Weighted clusters for a compass-type model on a six-coordinated tetragonal net, K = (−0.5, −1)

Spins 1/2 with Pauli matrices σ = (X, Y, Z) sit on an infinite six-coordinated tetragonal net. Its 3D cell has eight sites (A1 to A8), and A3(−1,0,0) is A3 shifted by (−1,0,0) cells. Each cell's 24 bonds form two symmetry classes:
class 1, K₁ = −0.5: x-bonds A1–A3, A1–A3(−1,0,0), A1–A6, A1–A6(0,1,0), A2–A4, A2–A4(0,−1,0), A2–A8, A2–A8(1,0,0), A3–A5, A3–A5(0,1,0), A4–A7, A4–A7(1,0,0), A5–A6, A5–A6(1,0,0), A7–A8, A7–A8(0,1,0) (making sheets)
class 2, K₂ = −1: y-bonds A1–A2, A3–A4, A5–A7(1,0,0), A6–A8(1,0,0); z-bonds A1–A2(0,1,1), A3–A4(1,0,1), A5–A7(1,−1,1), A6–A8(0,0,1) (making chains)
H = Σ K σᵞᵢσᵞⱼ counts each bond once. Here γ is the bond's own axis. Bound the ground-state energy per site, e.

Bounds are rounded outwards (lower ones down, upper ones up). Gaps and percentages come from the printed numbers.

Let k₁, k₂ be the means of ⟨σᵞσᵞ⟩ over each class. Then e = −k₁ − k₂. A symmetry that permutes the bonds' axes permutes X, Y and Z with them, by a rotation that includes time reversal if the permutation is odd. A site's half of its bonds splits by axis into anticommuting sums, with norms (1, 0.5, 0.5) at A1. Their squares add, so e ≥ −√(1² + 0.5² + 0.5²) ≥ −1.2248.

Any state bounds e from above. These repeat a unit along the given cell vectors, perhaps with commuting or disjoint gates on top, so that interval arithmetic can evaluate them on the infinite lattice.
optimized unit | repeated by | e ≤
eight unentangled spins | (1,0,0) (0,1,0) (0,0,1) | −1 + 10⁻⁶
eight spins with 24 commuting gates exp(−iθSᶻSᶻ), one a bond, in local axes | (1,0,0) (0,1,0) (0,0,1) | −1.1211
two 12-site clusters | (2,−1,0) (1,1,0) (0,0,1) | −1.1026
one 16-site cluster joined by four 4-site gates | (1,0,0) (0,1,0) (0,0,2) | −1.1232

For Anderson's cluster bound, spread one cell's total couplings, −8 for k₁ and −8 for k₂, over the matching terms in a cluster, to make an operator W. Averaged over its symmetry copies, ⟨W⟩ = 8e in the ground state, so e ≥ λ/8 for its lowest eigenvalue λ. The weights can be tuned, and other terms added with weights that cancel over equivalent places, since neither changes that average. These are five of 46 clusters tried with tuned weights, each the best trade-off of bound and simplicity in its size range, except III, picked as a weaker contrast:
I, A1 with four of its six neighbours: A1, A3, A3(−1,0,0), A2, A2(0,1,1)
II, A1 with four of its six neighbours and two further sites: A1, A3, A3(−1,0,0), A2, A2(0,1,1), A4, A4(0,0,1)
III, a class-1 square with four of its 16 neighbours: A1, A3, A5, A6, A2, A4, A7(1,0,0), A8(1,0,0)
IV, A1 with its six neighbours and two further sites: A1, A3, A3(−1,0,0), A6, A6(0,1,0), A2, A2(0,1,1), A8(0,0,1), A8(1,1,0)
V, A1 with its six neighbours and four further sites: A1, A3, A3(−1,0,0), A6, A6(0,1,0), A2, A2(0,1,1), A4, A4(0,0,1), A8(0,0,1), A8(1,1,0)

The table has certified lower bounds on e, with the number of free weights in brackets. The gap is from a row's best bound to the best trial state's energy, relative to that energy's magnitude, 1.1232.
cluster | sites | bonds by class | equal weights | tuned weights | added pair terms | added four-site terms | gap | seconds
I | 5 | 2+2 | −1.2248 | none free | none free | none free | 9.0% | <0.1
II | 7 | 4+4 | −1.2342 | −1.1870 (2) | −1.1870 (6) | −1.1754 (12) | 4.6% | 0.2
III | 8 | 8+4 | −1.3066 | none free | none free | none free | 16% | 0.2
IV | 9 | 4+4 | −1.2845 | −1.1807 (2) | −1.1807 (9) | not run | 5.1% | 0.3
V | 11 | 6+6 | −1.2671 | −1.1704 (4) | −1.1704 (27) | not run | 4.2% | 5
On V, tuned weights close 67% of the gap from −1.2671 and added pair terms none. The 7 sites of II beat the 8 of III by 0.1312.

Number the sites of V from 1 to 11. Each row's terms share its weight evenly.
for | terms | equal weight | mean in a ground state of that W | tuned weight
k₁ | 1–2, 1–3 | −8/3 | 0.788 | −3.9
k₁ | 1–4, 1–5 | −8/3 | 0.615 | −4
k₁ | 6–8, 7–9 | −8/3 | 0.832 | −0.1
k₂ | 1–6, 1–7 | −8/3 | 0.291 | −5.8
k₂ | 2–8, 3–9 | −8/3 | 0.514 | −1.1
k₂ | 4–10, 5–11 | −8/3 | 0.762 | −1.1
Equal weights let k₂ be 0.291 on 1–6 but 0.762 on the equivalent 4–10. Tuning gives these two terms the weights −2.9 and −0.55, and both means become 0.347 in a mixture of the tuned W's lowest states. With these rounded weights, interval Cholesky factorization proves W ≥ −9.3630, so e ≥ −1.1704.

So −1.1704 ≤ e ≤ −1.1232, which is 0.1232 to 0.1704 below the unentangled state's −1. Diagonalizing 16 sites with periods (1,1,0) (1,−1,0) (0,0,1) gives an uncertified −1.1269.
uncertified mean | optimum of cluster V | best trial state | difference × coefficient in e
k₁ | 0.8229 | 0.8804 | −0.0575
k₂ | 0.3474 | 0.2429 | 0.1045
The last column adds up to 0.0470, which differs from cluster V's gap of 0.0472 owing to rounding.

Retuning cluster V, without added terms, at other values of K₁ gives these bounds, beside its uncertified means:
K₁ | e ≥ | k₁ | k₂
−1.1 | −2.2761 | 0.97 | 0.15
−0.9 | −1.8932 | 0.95 | 0.19
−0.7 | −1.5204 | 0.91 | 0.24
−0.3 | −0.8830 | 0.58 | 0.54
−0.1 | −0.7267 | 0.20 | 0.69
0.3 | −0.8830 | −0.58 | 0.54
Used as a trial state at another K₁, the original ground state has energy e + (2k₁)(K₁ + 0.5), which can't be below that row's bound. Since e ≤ −1.1232, K₁ = −0.3 gives k₁ ≥ (−0.8830 + 1.1232)/0.4 ≥ 0.600 and K₁ = −1.1 gives k₁ ≤ (−2.2761 + 1.1232)/(−1.2) ≤ 0.961.